Free energy of the lattice gas with at most two particles to a bond on the stacked honeycomb lattice

The infinite stacked honeycomb lattice has sites A and B in each cell (x,y,z). The bonds are A–A(0,0,1), A–B, A–B(−1,0,0), A–B(0,−1,0), B–B(0,0,1) and their translates, where a bare letter means cell 0. Each site holds n = 0 to 2 particles, and cᵢⱼ is 1 if nᵢ + nⱼ > 2 and otherwise 0. The Boltzmann weight has a factor (1 − cᵢⱼ) for each bond and 2^nᵢ for each site. Z sums these weights on a box of N sites with free boundaries. Bound p = lim (ln Z)/N, which is −βf per site.

Bounds are rounded outwards (lower ones down, upper ones up), and the gaps between them come from the printed numbers.

Give the states 0, 1, 2 independent probabilities (1/3, 2/3, 0) on every site, which breaks no exclusion. By Gibbs–Bogoliubov, p is at least any state's entropy plus its mean log weight, here 0.63651 + (2/3) ln 2, so p ≥ 1.0986.

Order the sites by z, then y, then x, then letter, and write the weight as a product of one factor W per site, which depends on that site and on a few earlier ones, its shield. Summing over the last site turns its W into a number R(shield), and so on backwards, so each site multiplies Z by between min R and max R. Moving a positive factor from some sites in one W to their translates in another leaves p unchanged, and can make R more even. Each site is numbered 0, and its shield 1, 2, … is the first k of its list, but always includes those before the semicolon, with which it interacts.
A: B(−1,0,0), B(0,−1,0), A(0,0,−1); B(0,0,−1), B(1,−1,0), A(0,1,−1), A(1,0,−1), A(1,−1,0), B(−1,1,−1), B(0,1,−1)
B: A, B(0,0,−1); B(1,−1,0), A(0,1,−1), A(1,0,−1), B(0,1,−1), B(1,0,−1), B(−1,1,−1), B(−1,0,0), A(1,1,−1)
States that break an exclusion within the shield cannot occur, and are left out.

With nothing moved, only the sites that interact with site 0 matter.
A: W = (1 − c₀₁)(1 − c₀₂)(1 − c₀₃) · 2^n₀, so R(000) = 1 + 2 + 4 = 7, R(001) = R(010) = R(011) = R(100) = R(101) = R(110) = R(111) = 1 + 2 = 3, and otherwise R = 1.
B: W = (1 − c₀₁)(1 − c₀₂) · 2^n₀, so R(00) = 1 + 2 + 4 = 7, R(01) = R(10) = R(11) = 1 + 2 = 3, and otherwise R = 1.
Hence 1 × 1 ≤ e^(2p) ≤ 7 × 7, and 0.000 ≤ p ≤ 1.946.

At k = 2, move factors from 3 of A to 0 of A; 1 of B to 0 of A; 1 of A to 0 of B; 2 of A to 0 of B and 2 of B to 0 of B.
A: W = (1 − c₀₁)(1 − c₀₂)(1 − c₀₃) · 2^n₀ · (9/11)^(n₀ − n₃) · (5/7)^n₀ · (10/9)^(n₁² + n₂²). The 27 sums run from R(002) = 1.494 to R(000) = 1 + 1.169 + 1.366 = 3.535.
B: W = (1 − c₀₁)(1 − c₀₂) · 2^n₀ · (7/5)^n₁ · (9/10)^(2n₀²) · (5/6)^(n₀² − n₂²), so R(00) = 3.180, R(01) = 2.820, R(02) = 2.074, R(10) = 3.290, R(11) = 3.948, R(12) = 2.903, R(20) = 1.960, R(21) = 2.352, R(22) = 4.064.
Hence, rounding outwards, 1.493 × 1.960 ≤ e^(2p) ≤ 3.535 × 4.065, and 0.536 ≤ p ≤ 1.333.

Next, arbitrary moved factors are optimized for each side separately, the lower one by a local search. The upper bound is then the Markov entropy decomposition, which replaces the entropy per site by that of a site given its shield. Gaps are relative to Δ ≈ 1.10, the midpoint of the best bounds.
k | shield states | p ≥ | p ≤ | gap/Δ | time
2 | 36 | 1.098 | 1.250 | 14% | 0.2 s
3 | 54 | 1.098 | 1.175 | 7.0% | 0.4 s
4 | 108 | 1.098 | 1.133 | 3.2% | 0.4 s
5 | 288 | 1.098 | 1.113 | 1.4% | 0.5 s
6 | 657 | 1.098 | 1.113 | 1.4% | 0.8 s
7 | 1,602 | 1.098 | 1.113 | 1.4% | 2 s
8 | 3,096 | 1.098 | 1.113 | 1.4% | 3 s
9 | 6,402 | 1.098 | 1.110 | 1.1% | 11 s
10 | 13,506 | 1.098 | 1.110 | 1.1% | 43 s

Adding B(1,−1,0) for A and A(1,0,−1) for B at k = 5 divides the gap by 2.3, while adding B(0,1,−1) for A and A(1,1,−1) for B at k = 10 doesn't change it to the digits shown. The local search found no better lower bound with the larger shields, to the digits shown. No lower bound in the table beats the product state's, so the result is 1.0986 ≤ p ≤ 1.110. The Bethe approximation, 1.1047, is not excluded by the bounds. At k = 5, the upper bound is 1.946 with nothing moved, 1.250 with one-site factors, 1.131 with pairs and 1.113 with triples, as with all factors.

The local distribution that attains the k = 10 upper bound has, uncertified, ⟨nᵢ⟩ = 0.650, against 0.667 in the product state. With the weight 2^(nᵢ) changed to w^(nᵢ), w = 5/3 gives p ≤ 0.9953 and w = 12/5 gives p ≤ 1.2322. As p is convex in ln w, with slope ⟨nᵢ⟩, chords to p ≥ 1.0986 prove 0.56 ≤ ⟨nᵢ⟩ ≤ 0.74, averaged over sites. For the entropy s = p − ⟨nᵢ⟩ ln(2) that means 0.58 ≤ s ≤ 0.73, out of ln 3 = 1.099.